E⊗e Jahn–Teller model with spin–orbit splitting and split frequencies: which of two sectors lies lower

A doublet (σz = ±1, σ₊ = σ₋† = |↑⟩⟨↓|) couples to the two circular components a and b of an untruncated vibration. In units of a's quantum,
H = a†a + 1.25b†b + 1.5σz + 0.4(aσ₊ + a†σ₋) + 0.4(b†σ₊ + bσ₋).
E₁ is the lowest energy among the states that H connects to |0,0,↓⟩ (no quanta in a, none in b), and E₂ the same for |0,0,↑⟩. Enclose E₂ − E₁.

Bounds are rounded outwards (lower ones down, upper ones up), and pivots are rounded down. Gaps come from the printed numbers.

First sector. aσ₊ annihilates |0,0,↓⟩, and b†σ₊ and a†σ₋ alternately generate |0,0,↓⟩, |0,1,↑⟩, |1,1,↓⟩, |1,2,↑⟩, |2,2,↓⟩, …. In this chain d(n) = ⟨n|H|n⟩ and β(n) = ⟨n−1|H|n⟩², counting sites from 0.
|j,j,↓⟩: d(2j) = j + 1.25j − 1.5 = 2.25j − 1.5, β(2j) = 0.16j.
|j,j+1,↑⟩: d(2j+1) = j + 1.25(j+1) + 1.5 = 2.25j + 2.75, β(2j+1) = 0.16(j+1).
Thus d = −1.5, 2.75, 0.75, 5, 3, 7.25, 5.25, 9.5, … and β = 0, 0.16, 0.16, 0.32, 0.32, 0.48, 0.48, 0.64, ….

Second sector. bσ₋ annihilates |0,0,↑⟩, and a†σ₋ and b†σ₊ alternately generate |0,0,↑⟩, |1,0,↓⟩, |1,1,↑⟩, |2,1,↓⟩, |2,2,↑⟩, ….
|j,j,↑⟩: d(2j) = j + 1.25j + 1.5 = 2.25j + 1.5, β(2j) = 0.16j.
|j+1,j,↓⟩: d(2j+1) = (j+1) + 1.25j − 1.5 = 2.25j − 0.5, β(2j+1) = 0.16(j+1).
Thus d = 1.5, −0.5, 3.75, 1.75, 6, 4, 8.25, 6.25, … and β = 0, 0.16, 0.16, 0.32, 0.32, 0.48, 0.48, 0.64, ….

In the first sector, ψ = (10, −1) has Σψ² = 101 and Σdψ² = −150 + 2.75 = −147.25, and the links subtract 2(10√0.16) ≥ 8, so ⟨H⟩ ≤ (−147.25 − 8)/101 ≤ −1.537. For any weight q > 0, a link can lower the energy by at most qψ(n)² + (β/q)ψ(n−1)², by a completed square. So H ≥ diag R, with R(n) = d(n) − q(n) − β(n+1)/q(n+1) and q(0) = 0. In the second sector, q(2j) = 2j and q(2j+1) = j+1 give
R(2j) = 2.25j + 1.5 − 2j − 0.16 = 0.25j + 1.34,
R(2j+1) = 2.25j − 0.5 − (j+1) − 0.08 = 1.25j − 1.58.
Beyond site 3, R(n) ≥ R(5) = 0.92 ≥ x = −0.614, so there the pivots of H − x, eliminated inwards by p(n) = d(n) − x − β(n+1)/p(n+1), are at least q(n). From q(4) = 4, rounding down:
p(3): 2.364 − 0.32/4 → 2.284
p(2): 4.364 − 0.32/2.284 → 4.223
p(1): 0.114 − 0.16/4.223 → 0.076
p(0): 2.114 − 0.16/0.076 → 0.008
All are positive, so E₂ ≥ −0.614 > −1.537 ≥ E₁.

Conversely, for E₂, ψ = (9, −50, 5, −1) has Σψ² = 2607 and Σdψ² = 121.5 − 1250 + 93.75 + 1.75 = −1033, and the links subtract 2(450√0.16 + 250√0.16 + 5√0.32) ≥ 565.6, so ⟨H⟩ ≤ (−1033 − 565.6)/2607 ≤ −0.613. For E₁, q(2j) = 2j and q(2j+1) = 2(j+1) give
R(2j) = 2.25j − 1.5 − 2j − 0.08 = 0.25j − 1.58,
R(2j+1) = 2.25j + 2.75 − 2(j+1) − 0.08 = 0.25j + 0.67.
Beyond site 3, R(n) ≥ R(4) = −1.08 ≥ x = −1.539, and from q(4) = 4:
p(3): 6.539 − 0.32/4 → 6.459
p(2): 2.289 − 0.32/6.459 → 2.239
p(1): 4.289 − 0.16/2.239 → 4.217
p(0): 0.039 − 0.16/4.217 → 0.001
Hence 0.923 ≤ E₂ − E₁ ≤ −0.613 + 1.539 = 0.926.

With more digits, and the two gaps' sum relative to the splitting of about 0.924:
last site kept | E₁ | E₂ | both gaps/splitting | decided | time
1 | [−1.53803, −1.53731] | [−0.655, −0.577] | 0.085 | yes | 5 ms
2 | [−1.537956, −1.537932] | [−0.6138, −0.6124] | 0.0015 | yes | 5 ms
3 | [−1.53794647, −1.53794629] | [−0.613585, −0.613543] | 4.6e-5 | yes | 6 ms
So 0.924361 ≤ E₂ − E₁ ≤ 0.924404 from the last row, against 1 without the coupling. The last row's upper states have ⟨a†a⟩ ≈ 2.87e-4, ⟨b†b⟩ ≈ 0.00921 and ⟨σz⟩ ≈ −0.982, against ⟨a†a⟩ ≈ 0.966, ⟨b†b⟩ ≈ 0.00905 and ⟨σz⟩ ≈ −0.914 (uncertified).

With the couplings scaled by λ:
λ | E₂ − E₁
0.25 | [0.995, 0.996]
0.5 | [0.980, 0.981]
0.75 | [0.956, 0.957]
1 | [0.924, 0.925]
1.25 | [0.885, 0.886]
1.5 | [0.840, 0.841]
2 | [0.736, 0.737]